Local energies for hard-core bosons on a graph of six sites and eight bonds

The bonds ⟨ij⟩ are 1–2, 1–3, 2–4, 3–4, 3–5, 3–6, 4–5, 4–6. N bosons, at most one to a site, have H = Σ [V nᵢnⱼ − t(bᵢ†bⱼ + bⱼ†bᵢ)]. Enclose the lowest eigenvalue E₀ for
  (a) N = 2; t = 1; V = 2
  (b) N = 2; t = 1; V = 8
  (c) N = 2; t = 1; V = 1

Bounds are rounded outwards (lower ones down, upper ones up). Percentages come from the rounded numbers as printed.

(a) No off-diagonal element is positive, so by Perron–Frobenius some ground state is nonnegative and has every symmetry. Up to the site permutations (5 6) and (1 2)(3 4), the amplitudes (with their weights) are ψ₁ on 110000 (1), ψ₂ on 101000 (2), ψ₃ on 100100 (2), ψ₄ on 100010 (4), ψ₅ on 001100 (1), ψ₆ on 001010 (4), ψ₇ on 000011 (1). The weight w counts the configurations that share an amplitude. H is symmetric for the squared norm Σ wψ², and ⟨H⟩ = Σ wψ(Hψ)/Σ wψ². On the amplitudes, H acts as
  (Hψ)₁ = 2ψ₁ − 2ψ₃
  (Hψ)₂ = 2ψ₂ − 2ψ₃ − 2ψ₄
  (Hψ)₃ = −ψ₁ − 2ψ₂ − 2ψ₄ − ψ₅
  (Hψ)₄ = −ψ₂ − ψ₃ − ψ₄ − ψ₆
  (Hψ)₅ = −2ψ₃ + 2ψ₅ − 4ψ₆
  (Hψ)₆ = −ψ₄ − ψ₅ + ψ₆ − ψ₇
  (Hψ)₇ = −4ψ₆
The row sums are 0, −2, −6, −4, −4, −2, −4, so E₀ ≥ −6 (Gershgorin).

For any positive ψ, the lowest level is a weighted average of the entry-by-entry ratios Hψ/ψ, as the overlap of ψ with that nonnegative ground state shows. So the least ratio is a lower bound (Barta), while ⟨H⟩ is an upper bound. ψ = (1, 2, 3, 2, 2, 1, 1) gives Hψ = (−4, −6, −11, −8, −6, −4, −4), with ratios of about −4, −3, −3.67, −4, −3, −4, −4. The least gives E₀ ≥ −4, and ⟨H⟩ = (−4 − 24 − 66 − 64 − 12 − 16 − 4)/(1 + 8 + 18 + 16 + 4 + 4 + 1) = −95/26 ≤ −3.6538.

ψ = (7, 11, 18, 13, 12, 7, 8) gives Hψ = (−22, −40, −67, −49, −40, −26, −28), with ratios of about −3.14, −3.64, −3.72, −3.77, −3.33, −3.71, −3.5. The least gives E₀ ≥ −49/13 ≥ −3.7693, and ⟨H⟩ = (−154 − 880 − 2412 − 2548 − 480 − 728 − 224)/(49 + 242 + 648 + 676 + 144 + 196 + 64) = −7426/2019 ≤ −3.6780.

ψ = (22, 38, 62, 46, 39, 24, 26) gives Hψ = (−80, −140, −229, −170, −142, −87, −96), with ratios of about −3.64, −3.68, −3.69, −3.70, −3.64, −3.625, −3.69. The least gives E₀ ≥ −85/23 ≥ −3.6957, and ⟨H⟩ = (−1760 − 10640 − 28396 − 31280 − 5538 − 8352 − 2496)/(484 + 2888 + 7688 + 8464 + 1521 + 2304 + 676) ≤ −3.6820.

Hence −3.6957 ≤ E₀ ≤ −3.6820, a gap of 0.37% of the trial energy's depth below the best unsymmetrized configuration (at 0). Numerically (uncertified) E₀ ≈ −3.6823, so the lower bound has 98% of the slack.

(b) Now
  (Hψ)₁ = 8ψ₁ − 2ψ₃
  (Hψ)₂ = 8ψ₂ − 2ψ₃ − 2ψ₄
  (Hψ)₃ = −ψ₁ − 2ψ₂ − 2ψ₄ − ψ₅
  (Hψ)₄ = −ψ₂ − ψ₃ − ψ₄ − ψ₆
  (Hψ)₅ = −2ψ₃ + 8ψ₅ − 4ψ₆
  (Hψ)₆ = −ψ₄ − ψ₅ + 7ψ₆ − ψ₇
  (Hψ)₇ = −4ψ₆
The row sums are 6, 4, −6, −4, 2, 4, −4, so E₀ ≥ −6.

ψ = (1, 2, 5, 4, 2, 1, 2) gives Hψ = (−2, −2, −15, −12, 2, −1, −4), with ratios −2, −1, −3, −3, 1, −1, −2. The least gives E₀ ≥ −3, and ⟨H⟩ = (−2 − 8 − 150 − 192 + 4 − 4 − 8)/(1 + 8 + 50 + 64 + 4 + 4 + 4) = −8/3 ≤ −2.6666.

ψ = (3, 5, 15, 12, 4, 2, 3) gives Hψ = (−6, −14, −41, −34, −6, −5, −8), with ratios of about −2, −2.8, −2.73, −2.83, −1.5, −2.5, −2.67. The least gives E₀ ≥ −17/6 ≥ −2.8334, and ⟨H⟩ = (−18 − 140 − 1230 − 1632 − 24 − 40 − 24)/(9 + 50 + 450 + 576 + 16 + 16 + 9) = −1554/563 ≤ −2.7602.

ψ = (16, 29, 85, 71, 20, 11, 16) gives Hψ = (−42, −80, −236, −196, −54, −30, −44), with ratios of about −2.625, −2.76, −2.78, −2.76, −2.7, −2.73, −2.75. The least gives E₀ ≥ −236/85 ≥ −2.7765, and ⟨H⟩ = (−672 − 4640 − 40120 − 55664 − 1080 − 1320 − 704)/(256 + 1682 + 14450 + 20164 + 400 + 484 + 256) ≤ −2.7645.

Hence −2.7765 ≤ E₀ ≤ −2.7645, a gap of 0.43% of the trial energy's depth below the best unsymmetrized configuration (at 0). Numerically E₀ ≈ −2.76454, so the lower bound has over 99% of the slack.

(c) Now
  (Hψ)₁ = ψ₁ − 2ψ₃
  (Hψ)₂ = ψ₂ − 2ψ₃ − 2ψ₄
  (Hψ)₃ = −ψ₁ − 2ψ₂ − 2ψ₄ − ψ₅
  (Hψ)₄ = −ψ₂ − ψ₃ − ψ₄ − ψ₆
  (Hψ)₅ = −2ψ₃ + ψ₅ − 4ψ₆
  (Hψ)₆ = −ψ₄ − ψ₅ − ψ₇
  (Hψ)₇ = −4ψ₆
The row sums are −1, −3, −6, −4, −5, −3, −4, so E₀ ≥ −6.

ψ = (3, 4, 6, 4, 5, 3, 3) gives Hψ = (−9, −16, −24, −17, −19, −12, −12), with ratios −3, −4, −4, −4.25, −3.8, −4, −4. The least gives E₀ ≥ −17/4 = −4.25, and ⟨H⟩ = (−27 − 128 − 288 − 272 − 95 − 144 − 36)/(9 + 32 + 72 + 64 + 25 + 36 + 9) = −990/247 ≤ −4.0080.

ψ = (6, 10, 14, 10, 11, 7, 7) gives Hψ = (−22, −38, −57, −41, −45, −28, −28), with ratios of about −3.67, −3.8, −4.07, −4.1, −4.09, −4, −4. The least gives E₀ ≥ −41/10 = −4.1, and ⟨H⟩ = (−132 − 760 − 1596 − 1640 − 495 − 784 − 196)/(36 + 200 + 392 + 400 + 121 + 196 + 49) = −5603/1394 ≤ −4.0193.

ψ = (33, 57, 83, 60, 67, 42, 42) gives Hψ = (−133, −229, −334, −242, −267, −169, −168), with ratios of about −4.03, −4.02, −4.02, −4.03, −3.99, −4.02, −4. The least gives E₀ ≥ −121/30 ≥ −4.0334, and ⟨H⟩ = (−4389 − 26106 − 55444 − 58080 − 17889 − 28392 − 7056)/(1089 + 6498 + 13778 + 14400 + 4489 + 7056 + 1764) ≤ −4.0216.

Hence −4.0334 ≤ E₀ ≤ −4.0216, a gap of 0.29% of the trial energy's depth below the best unsymmetrized configuration (at 0). Numerically E₀ ≈ −4.02165, so the lower bound has over 99% of the slack.